Temple and Schur bounds for V₅ as a trigonal bipyramid without equatorial bonds

All 5 sites are V⁴⁺ (s = 1/2). H = Σ J Sᵢ·Sⱼ over 6 bonds (model values, cm⁻¹):
J = 24 on 1–4
J = 22 on 1–5
J = 20 on 2–4, 2–5, 3–4, 3–5
Bound E(S), the lowest energy of total spin S, and find the ground state's spin.

Bounds are rounded outwards (lower ones down, upper ones up), and the squared elements w and the terms of Schur's sum are rounded up. Errors and differences come from the printed numbers.

With S(…) summing spins, H is H₀ = 20 S(1,2,3)·S(4,5) plus V = 4 S₁·S₄ + 2 S₁·S₅. If S(1,3), S(1,2,3) and S(4,5) have spins a, b and c, H₀ has Kambe's levels ε = −10 b(b+1) − 10 c(c+1) + 10 S(S+1). Piece by piece,
  2 S₁·S(4,5) ≥ −2×(1/2)×(1 + 1) = −2
  2 S₁·S₄ ≥ −2×(1/2)×(1/2 + 1) = −1.5
Pairs in several pieces get their full J: 2×2 = 4 on 1–4. So V ≥ −2 − 1.5 = −3.5.

By Weyl, a sector's nth level is at least its nth ε − 3.5; ρ is this bound for n = 2. Its first Kambe state has ⟨H⟩ = η ≥ E, where each bond of V adds J × projection factors × the dot product of the groups it joins. V's squared elements w to other states follow from 6j symbols, and only nonzero ones are listed. Temple gives E ≥ η − Σw/(ρ − η) if η < ρ. The Schur complement gives E ≥ L if L < ρ and Σ w/(ε − 3.5 − L) ≤ η − L.

S = 1/2, 5 multiplets: (a, b, c) = (1, 3/2, 1) at ε = −50, (0, 1/2, 1) at −20, (1, 1/2, 1) at −20, (0, 1/2, 0) at 0, …
  η = −50 + 4×(1/3)×(1/2)×(−5/2) + 2×(1/3)×(1/2)×(−5/2) = −52.5, and ρ = −23.5.
  To (0, 1/2, 1) at −20: w = (4 + 2)²×1/24 = 1.5
  To (1, 1/2, 1) at −20: w = (4 + 2)²×1/72 = 0.5
  To (0, 1/2, 0) at 0: w = (4 − 2)²×1/8 = 0.5
  To (1, 1/2, 0) at 0: w = (4 − 2)²×1/24 < 0.1667
  Temple: E ≥ −52.5 − 2.6667/29 ≥ −52.5920.
  Schur: L = −52.5824 works, as 1.5/29.0824 + 0.5/29.0824 + 0.5/49.0824 + 0.1667/49.0824 ≤ 0.05158 + 0.0172 + 0.01019 + 0.0034 = 0.08237 ≤ 0.0824.

S = 3/2, 4 multiplets: (a, b, c) = (1, 3/2, 1) at ε = −20, (1, 3/2, 0) at 0, (0, 1/2, 1) at 10, (1, 1/2, 1) at 10.
  η = −20 + 4×(1/3)×(1/2)×(−1) + 2×(1/3)×(1/2)×(−1) = −21, and ρ = −3.5.
  To (1, 3/2, 0) at 0: w = (4 − 2)²×5/48 < 0.4167
  To (0, 1/2, 1) at 10: w = (4 + 2)²×5/48 = 3.75
  To (1, 1/2, 1) at 10: w = (4 + 2)²×5/144 = 1.25
  Temple: E ≥ −21 − 5.4167/17.5 ≥ −21.3096.
  Schur: L = −21.2041 works, as 0.4167/17.7041 + 3.75/27.7041 + 1.25/27.7041 ≤ 0.02354 + 0.13536 + 0.04512 = 0.20402 ≤ 0.2041.

Diagonalization certifies −52.57264 ≤ E(1/2) ≤ −52.57263. Errors from that upper end, relative to η − E ≈ −52.5 + 52.57263 = 0.07263, with Schur and Ritz keeping the lowest Kambe states exactly:
  Weyl: ≥ −53.5 (1277%)
  Temple: ≥ −52.5920 (27%)
  1 state: ≥ −52.5824 (13%), ≤ −52.5 (100%)
  3 states: ≥ −52.57357 (1.3%), ≤ −52.5595 (18%)
Second-order perturbation theory, −52.5 − 1.5/30 − 0.5/30 − 0.5/50 − 0.1667/50 ≈ −52.5800, is too low by 10% of η − E.

For other spins Weyl gives E(5/2) ≥ 26.5 from (1, 3/2, 1). So S = 1/2 is lowest, by between −21.2041 + 52.57263 = 31.36853 and −21 + 52.57264 = 31.57264 cm⁻¹.